Forces and potentials from energy bounds for ¹Σ⁺ and ³Σ⁺ in He₂H₂⁴⁺ (line, R = 1.5 bohr)

Two electrons move in the continuum around fixed nuclei: He(1), He(2), H(1) and H(2) lie on a line in that order, with spacing R, where R = 1.5. In atomic units Ĥ = h₁ + h₂ + 1/r₁₂, with h = −∇²/2 − 2/r_He(1) − 2/r_He(2) − 1/r_H(1) − 1/r_H(2). Energies omit the nuclear repulsion, 1/1.5 + 2/1.5 + 4/1.5 + 2·2/3 + 2/4.5 ≈ 6.444. The point group is C∞v, of whose rotations about the z axis only multiples of 45° are used to sort the states. In each of the sectors ¹Σ⁺ (totally symmetric) and ³Σ⁺, the levels are E₀ ≤ E₁ ≤ …, with each multiplet counted once. What does an enclosure of E₀ prove about the exact state?

Bounds are rounded outwards (lower ones and ρ down, upper ones up), and the factor 2λ + 2c − s is rounded up. Relative widths come from the printed numbers.

Certified lower bounds on the levels of h include −4.457 (1σ), −3.600 (2σ), −2.709 (3σ) and −1.882 (4σ). Their sums bound the levels of Ĥ, as the repulsion is positive. Bazley's projection, 1/r₁₂ ≥ (Q r₁₂ Q)⁻¹ with Q spanned by the pairs of 30 orbitals, restores part of it:

sector | some low configurations without repulsion | Bazley's E₀ ≥ | Bazley's E₁ ≥
¹Σ⁺ | (1σ)² −8.914, 1σ 2σ −8.057, (2σ)² −7.200 | −7.981 | −7.095
³Σ⁺ | 1σ 2σ −8.057, 1σ 3σ −7.166, 1σ 4σ −6.339 | −7.461 | −6.697

A normalized ψ of K correlated Gaussians has λ = ⟨Ĥ⟩ and r = (Ĥ − λ)ψ. Even with half its kinetic energy, h is certified to stay above −7.1. So with T the electrons' kinetic energy and any s > 0, Ĥ + c ≥ (T + s)/2 for c = 14.2 + s/2. Given ρ ≤ E₁ and μ ≥ ⟨r|(Ĥ + c)⁻¹|r⟩, the weighted Temple inequality bounds λ − E₀ by ε = μ(ρ + c)/(ρ − λ). Where Bazley's bound on E₀ is closer, ε is the distance to that. The part χ of ψ orthogonal to the exact state lies above ρ and has ⟨χ|Ĥ − E₀|χ⟩ ≤ ε, so ‖χ‖² ≤ b = ε/(ρ − λ) and ⟨χ|T|χ⟩ ≤ τ = 2ε + (2λ + 2c − s)b. By hydrogen's inequality ⟨χ|1/r|χ⟩ ≤ ‖χ‖‖∇χ‖, its 1/r₁₂ is at most √(bτ), and its Σ1/r over both electrons twice that. For an operator A ≥ 0, √⟨A⟩ obeys the triangle inequality, so the exact mean lies between the two values (√⟨ψ|A|ψ⟩ ± √⟨χ|A|χ⟩)², once the larger is divided by 1 − b. Each step is rounded outwards, with μ covering the rounding of λ, and each ± has one more unit in its last digit for the rounding of the root before it.

¹Σ⁺ has ρ = −7.095, s = 2 and c = 15.2. Some smaller bases give:

K | λ | μ | ε | b | τ | √(T in ψ) ± √τ | exact T
32 | −7.9341 | 0.00621 | 0.0469 | 0.0559 | 0.795 | 1.868 ± 0.893 | [0.9, 8.1]
64 | −7.93637 | 0.000911 | 0.00878 | 0.0105 | 0.150 | 1.869 ± 0.389 | [2.1, 5.2]
128 | −7.936679 | 9.02×10⁻⁵ | 0.000869 | 0.00104 | 0.0148 | 1.869 ± 0.123 | [3.04, 3.98]

At K = 256 (46 s), λ = −7.9367087 and μ = 8.30×10⁻⁶. Rounding up, ε = 0.0000800, b = 0.0000800/0.8417087 = 9.51×10⁻⁵, τ = 2·0.0000800 + 12.53·9.51×10⁻⁵ = 0.00136 and √(bτ) = 0.000360.

A | mean in ψ | its root ± √(bound in χ) | exact mean | relative width
T | 3.49351 | 1.8691 ± 0.0370 | [3.35, 3.64] | 8.3%
1/r₁₂ | 0.85141 | 0.9227 ± 0.0191 | [0.816, 0.888] | 8.5%
Σ1/r_He(1) | 2.27971 | 1.5099 ± 0.0270 | [2.19, 2.37] | 7.9%
Σ1/r_He(2) | 2.99541 | 1.7307 ± 0.0270 | [2.90, 3.09] | 6.3%
Σ1/r_H(1) | 1.13181 | 1.0639 ± 0.0270 | [1.07, 1.20] | 11%
Σ1/r_H(2) | 0.59957 | 0.7743 ± 0.0270 | [0.558, 0.643] | 14%

³Σ⁺ has ρ = −6.697, s = 2 and c = 15.2. Some smaller bases give:

K | λ | μ | ε | b | τ | √(T in ψ) ± √τ | exact T
32 | −7.4478 | 0.00515 | 0.0132 | 0.0176 | 0.265 | 2.075 ± 0.516 | [2.4, 6.9]
64 | −7.44975 | 0.000798 | 0.00902 | 0.0120 | 0.181 | 2.074 ± 0.427 | [2.7, 6.4]
128 | −7.450020 | 8.21×10⁻⁵ | 0.000928 | 0.00124 | 0.0186 | 2.074 ± 0.138 | [3.7, 4.9]

At K = 256 (50 s), λ = −7.4500468 and μ = 8.19×10⁻⁶. Rounding up, ε = 0.0000925, b = 0.0000925/0.7530468 = 0.000123, τ = 2·0.0000925 + 13.50·0.000123 = 0.00185 and √(bτ) = 0.000478.

A | mean in ψ | its root ± √(bound in χ) | exact mean | relative width
T | 4.30158 | 2.0740 ± 0.0432 | [4.12, 4.49] | 8.6%
1/r₁₂ | 0.58360 | 0.7639 ± 0.0220 | [0.550, 0.618] | 12%
Σ1/r_He(1) | 2.63350 | 1.6228 ± 0.0311 | [2.53, 2.74] | 8.0%
Σ1/r_He(2) | 2.64892 | 1.6276 ± 0.0311 | [2.54, 2.76] | 8.3%
Σ1/r_H(1) | 1.16509 | 1.0794 ± 0.0311 | [1.09, 1.24] | 13%
Σ1/r_H(2) | 0.60529 | 0.7780 ± 0.0311 | [0.557, 0.655] | 16%

The total energy E is E₀ ∈ [λ − ε, λ] plus the centres' own [6.4444, 6.4445]. The virial theorem gives the force on a uniform stretch, −R dE/dR = E + ⟨T⟩:

state | E | E + ⟨T⟩ | dE/dR | the frame tends to
¹Σ⁺ | [−1.4924, −1.4922] | [1.8576, 2.1478] | [−1.44, −1.23] | expand
³Σ⁺ | [−1.0058, −1.0055] | [3.1142, 3.4845] | [−2.33, −2.07] | expand

The exact means are ordered (with overlapping ones in braces) as follows.
T: ¹Σ⁺ < ³Σ⁺
1/r₁₂: ³Σ⁺ < ¹Σ⁺
Σ1/r_He(1): ¹Σ⁺ < ³Σ⁺
Σ1/r_He(2): ³Σ⁺ < ¹Σ⁺
Σ1/r_H(1): {¹Σ⁺, ³Σ⁺}
Σ1/r_H(2): {³Σ⁺, ¹Σ⁺}